Slowest relaxation of a stirred mixture of 3 species

N particles react by
2A ⇌ B + C, k = 4 forward, 18 back
2A ⇌ 2C, k = 4 forward, 9 back
A + B ⇌ 2C, k = 4 forward, 3 back
A + C ⇌ 2C, k = 2 forward, 3 back
2B ⇌ B + C, k = 2 forward, 1 back
at rates k·nn′/N, or k·n(n − 1)/N for like reactants. Bound the master equation's least nonzero decay rate Δ, over all compositions, as N → ∞.

All bounds are rounded outwards (lower ones down, upper ones up). The percentage width comes from the printed bounds.

Write dp/dt = −Hp/N. Detailed balance holds at A:B:C = 3:1:2, so H is similar to a sum of positive terms hᵢⱼ, one for each pair of particles. Two particles: H = [[16,0,0,0,−18,−18], [0,4,0,0,0,−6], [0,0,2,0,0,−6], [0,0,0,4,−1,0], [−8,0,0,−4,19,0], [−8,−4,−2,0,0,30]] on AA,AB,AC,BB,BC,CC. So a pair term has norm at most 39.648.

Upper bounds. The fractions obey a′ = −16a² − 4ab − 2ac + 36bc + 24c², b′ = 4a² − 4ab − 2b² − 17bc + 3c², c′ = 12a² + 8ab + 2ac + 2b² − 19bc − 27c². Near an equilibrium, linear observables are eigenfunctions up to an error of order 1/√N, so each nonzero eigenvalue x of the linearized dynamics is at least Δ. Its matrix is minus the Jacobian. For example, by composition A:B:C,
3:1:2 has [[104,−60,−126], [−20,50,5], [−84,10,121]]/6, x(6x² − 275x + 2000) = 0, so Δ ≤ 9.067.

Lower bounds. H² sums products of pair terms that coincide (≥ 0), share one particle (T) or are disjoint (R ≥ 0). If T + tR ≥ κH for n particles and some fixed t, averaging over the n-subsets of N particles gives T + tR(n − 3)/(N − 3) ≥ κH(N − 2)/(n − 2). For large N the left side is at most H², so Δ ≥ κ/(n − 2). For n = 3, κ is the least generalized eigenvalue away from the zero mode. On the class of connected states on which H acts:
AAA,AAB,AAC,ABB,ABC,ACC,BBB,BBC,BCC,CCC: H = [[48,0,0,0,−18,−18,0,0,0,0], [0,24,0,0,0,−6,0,−36,−18,0], [0,0,20,0,0,−6,0,0,−36,−54], [0,0,0,12,−1,0,0,0,−6,0], [−24,0,0,−4,25,0,0,0,−6,−18], [−24,−8,−4,0,0,34,0,0,0,−18], [0,0,0,0,0,0,12,−2,0,0], [0,−8,0,0,0,0,−12,42,−2,0], [0,−8,−8,−8,−2,0,0,−4,68,0], [0,0,−8,0,−4,−4,0,0,0,90]], T = [[1536,0,0,0,−684,−648,0,0,108,648], [0,432,144,0,0,−144,216,−1044,−756,108], [0,288,568,288,216,12,0,72,−1908,−3348], [0,0,48,96,−14,0,0,24,−270,18], [−912,0,144,−56,580,336,0,24,−342,−1458], [−864,−192,8,0,336,620,0,288,288,−1440], [0,8,0,0,0,0,108,−62,4,0], [0,−232,8,16,4,48,−372,1046,−174,0], [48,−336,−424,−360,−114,96,48,−348,3026,36], [192,32,−496,16,−324,−320,0,0,24,5436]], κ = −3.981
That proves nothing.

Lower bounds on Δ as n grows. Knabe's version uses only the n-particle gap ε and the pair term's norm, and the other columns are κ/(n − 2):
n | largest matrix | gap ε of H ≥ | Knabe (ε − 39.648)/(n − 2) | t = 0 | t = 1 | t = 100 | seconds
3 | 10 | 9.73 | none | fails (≈ −4.0) | fails (≈ −4.0) | fails (≈ −4.0) | 0.02
4 | 15 | 19.5 | none | 1.24 | 2.77 | 8.67 | 0.03
5 | 21 | 29.63 | none | 2.82 | 4.69 | 8.93 | 0.02
7 | 36 | 48.72 | 1.8144 | 4.02 | 6.33 | 9.005 | 0.03
10 | 66 | 76.43 | 4.59 | 4.72 | 7.32 | 9.032 | 0.04
15 | 136 | 122 | 6.33 | 5.18 | 7.98 | 9.046 | 0.08
25 | 351 | 212.9 | 7.53 | 5.51 | 8.45 | 9.055 | 0.6

So 9.055 ≤ Δ ≤ 9.067, a width of 0.13% of the upper bound. A worst state (uncertified) at n = 25, t = 100 has mean composition 48:19:33%, against 50:17:33% for the best equilibrium above.